The saturation field of the extended Hubbard model on a chain with triangles, four-rings and three sites per cell

Spin-½ electrons move on an infinite one-dimensional lattice with sites A, B and C in each cell. Each cell's bonds, with the far end's cell offset in brackets, are of three types:
  α: A–B, A–B(1)
  β: B–C, C–B(1)
  γ: C–C(1)
Coordination numbers are 2 for A, and 4 for B and C.

  H = Σ_bonds [−t T_ij + V n_i n_j] + Σ_sites U d_i,

with T_ij = Σ_σ (c†_iσ c_jσ + h.c.), n_i = n_i↑ + n_i↓ and d_i = n_i↑ n_i↓. Here t = 1, V = 1 and U = 16. There is n = 1 electron per site. A field adds −ω times the total Sᶻ. What is the least ω = ω_c at which the state with all spins up is a ground state?

Bounds are rounded outwards (lower ones down, upper ones up), and Lanczos's values of Δ up; a tiny safety margin can shift even round values. Percentages come from the printed bounds.

A lower bound on ω_c. The polarized state cannot hop, and is an eigenstate of H with energy 5/3 per site. If one flipped spin changes H by Δ, a dilute gas of them wins for ω < −Δ. Apply −S⁻_A + 2 S⁻_B − S⁻_C, summed over the cells R with phase exp(ikR) at k = 0. Lanczos's recursion from this state has the diagonal elements 0, 15, 473/30, ≈16.042, ≈15.933 and squared couplings 12, 15, 5411/900, ≈9.2298. Numbers marked ≈ are rounded from exact fractions, which the later steps use. Two vectors give Δ = 7.5 − √(56.25 + 12) ≤ −0.7613, and further ones −0.8053, −0.8063 and −0.8064.
A larger basis has every configuration, up to translation, that H reaches in a few steps from a flip within one site. With 153 of them, the lowest Δ is about −0.806 at k = 0, −0.800 at π/6, −0.783 at π/3, −0.762 at π/2, −0.757 at 2π/3, −0.778 at 5π/6 and −0.793 at π. At k = 0 the proved bounds are:
steps | configurations | ω_c is at least
1 | 13 | 0.7717
2 | 29 | 0.8059
3 | 45 | 0.8064
Going on to 207 configurations adds nothing at this precision.
The flip can also fall apart. A hole at k = 0 changes H by at most −6.0000, and a distant down electron at k = 0 by at most 16.0000, which together prove nothing.

An upper bound. Spread the terms of one cell of H − ωSᶻ − μ Σ n_i over equivalent places in a cluster operator h, or in several (I, II, …). The whole is then a positive sum of symmetric copies of these, so if all spins up is lowest in each, it is an exact ground state. The table has the least ω for which this was proved, with each type of term's total shared equally and with the shares optimized. In equal sharing, each of several clusters counts once for every symmetric copy that it has per cell. Sites are named by position, so B1 is site B of cell 1.
row | sites | bonds | equal weights | optimized | excess over 0.8064 | seconds
(a) | A0 B0; B0 C0; C0 C1 | 1α; 1β; 1γ | 4.001 | 3.054 | 279% | 0.1
(b) | C0 B1 C1; A0 B0 C0 | 2β 1γ; 1α 1β | 4.480 | 1.620 | 101% | 0.3
(c) | C0 B1 C1; A0 B0 B1 | 2β 1γ; 2α | 2.520 | 1.444 | 79% | 0.2
(d) | A0 C0 B1 C1 | 1α 2β 1γ | 1.396 | 1.396 | 73% | <0.1
(e) | A0 B0 C0 B1 C1 | 2α 3β 1γ | 1.499 | 1.344 | 67% | 0.6
(f) | A0 C0 A1 B1 C1 | 2α 2β 1γ | 1.385 | 1.385 | 72% | 0.1
(g) | C0 A1 B1 C1 B2 C2 | 2α 4β 2γ | 1.403 | 0.959 | 19% | 1
(h) | A0 B0 C0 A1 B1 C1 B2 | 4α 4β 1γ | 1.419 | 1.328 | 65% | 4
(i) | A0 C0 A1 B1 C1 B2 C2 | 3α 4β 2γ | 1.414 | 0.871 | 8.0% | 7

Row (a), with sites numbered from 1 as listed, has bonds α 12 in I, β 12 in II and γ 12 in III. At ω = 3.06 and μ = 10, take
  h on I = −2 T_12 + 16 d_1 − 0.662 d_2 + 2 n_1 n_2 − 10 n_1 − 1.669 n_2 − 3.06 Sᶻ_1 − 1.505 Sᶻ_2.
  h on II = −2 T_12 + 16.662 d_1 + 5.048 d_2 + 2 n_1 n_2 − 8.331 n_1 − 2.524 n_2 − 1.555 Sᶻ_1 − 1.53 Sᶻ_2.
  h on III = −T_12 + 10.952(d_1 + d_2)/2 + n_1 n_2 − 7.476(n_1 + n_2)/2 − 1.53(Sᶻ_1 + Sᶻ_2)/2.
All spins up has −11.9515, −10.3975 and −7.241. With Sᶻ lower by ½, 1, 3/2, … the lowest levels exceed that by about 0.002, 0.004, 2.98, 4.57 on I; 0.67, 0.003, 2.22, 3.09 on II; 2.12, 0.002, 2.89, 1.53 on III. So ω_c ≤ 3.06. The table's 3.054 has a separate certificate, not shown, with less rounded coefficients.

Row (b) has bonds β 12 23, γ 13 in I and α 12, β 23 in II. At ω = 1.63 and μ = 11.132, take
  h on I = −2(T_12 + T_23)/2 − T_13 + 1.878 d_2 + 15.309(d_1 + d_3)/2 − 5.394(n_1 n_2 + n_2 n_3)/2 + n_1 n_3 + 5.107 n_2 − 3.546(n_1 + n_3)/2 − 0.757 Sᶻ_2 − 1.625(Sᶻ_1 + Sᶻ_3)/2.
  h on II = −2 T_12 + 16 d_1 + 14.122 d_2 + 0.691 d_3 + 2 n_1 n_2 + 7.394 n_2 n_3 − 11.132 n_1 − 16.239 n_2 − 7.586 n_3 − 1.63 Sᶻ_1 − 0.873 Sᶻ_2 − 0.005 Sᶻ_3.
All spins up has −4.024 and −26.817. The levels exceed that by about 0.23, 0.003, 0.004, 0.76, 1.85, 2.38 on I; 0.19, 0.005, 0.01, 0.01, 2.70, 2.51 on II. So ω_c ≤ 1.63. The table's 1.620 has a separate certificate.

Row (d) has bonds α 13, β 23 34, γ 24. At ω = 1.4 and μ = 8.814, take
  h = −2 T_13 − 2(T_23 + T_34)/2 − T_24 + 16 d_1 + 16 d_3 + 16(d_2 + d_4)/2 + 2 n_1 n_3 + 2(n_2 n_3 + n_3 n_4)/2 + n_2 n_4 − 8.814 n_1 − 8.814 n_3 − 8.814(n_2 + n_4)/2 − 1.4 Sᶻ_1 − 1.4 Sᶻ_3 − 1.4(Sᶻ_2 + Sᶻ_4)/2.
All spins up has −23.542. The levels exceed that by about 1.76, 0.002, 1.26, 0.32, 2.31, 1.49, 5.26, 4.20. So ω_c ≤ 1.4. The table's 1.396 has a separate certificate.

Row (g) has bonds α 23 25, β 13 34 45 56, γ 14 46. At ω = 0.96 and μ = 10.546, take
  h = −2(T_23 + T_25)/2 − 0.968(T_13 + T_56)/2 − 1.032(T_34 + T_45)/2 − (T_14 + T_46)/2 + 16 d_2 + 16(d_3 + d_5)/2 + 0.371(d_1 + d_6)/2 + 15.629 d_4 + 2(n_2 n_3 + n_2 n_5)/2 − 5.879(n_1 n_3 + n_5 n_6)/2 + 7.879(n_3 n_4 + n_4 n_5)/2 + (n_1 n_4 + n_4 n_6)/2 − 10.546 n_2 − 10.546(n_3 + n_5)/2 + 4.776(n_1 + n_6)/2 − 15.322 n_4 − 0.96 Sᶻ_2 − 0.96(Sᶻ_3 + Sᶻ_5)/2 − 0.46(Sᶻ_1 + Sᶻ_6)/2 − 0.5 Sᶻ_4.
All spins up has −28.078. The levels exceed that by about 0.04, 0.0003, 0.0009, 0.02, 0.002, 0.25, 0.47, 0.66, 1.24, 1.46, 2.68, 2.88. So ω_c ≤ 0.96. The table's 0.959 has a separate certificate.

Row (i) is best, and equal weights reach only 1.385. Result: 0.8064 ≤ ω_c ≤ 0.871. So no larger complex can lie more than 0.0646 per flip below the best of the trial states. The upper bound comes from row (i), by a separate certificate that is not shown.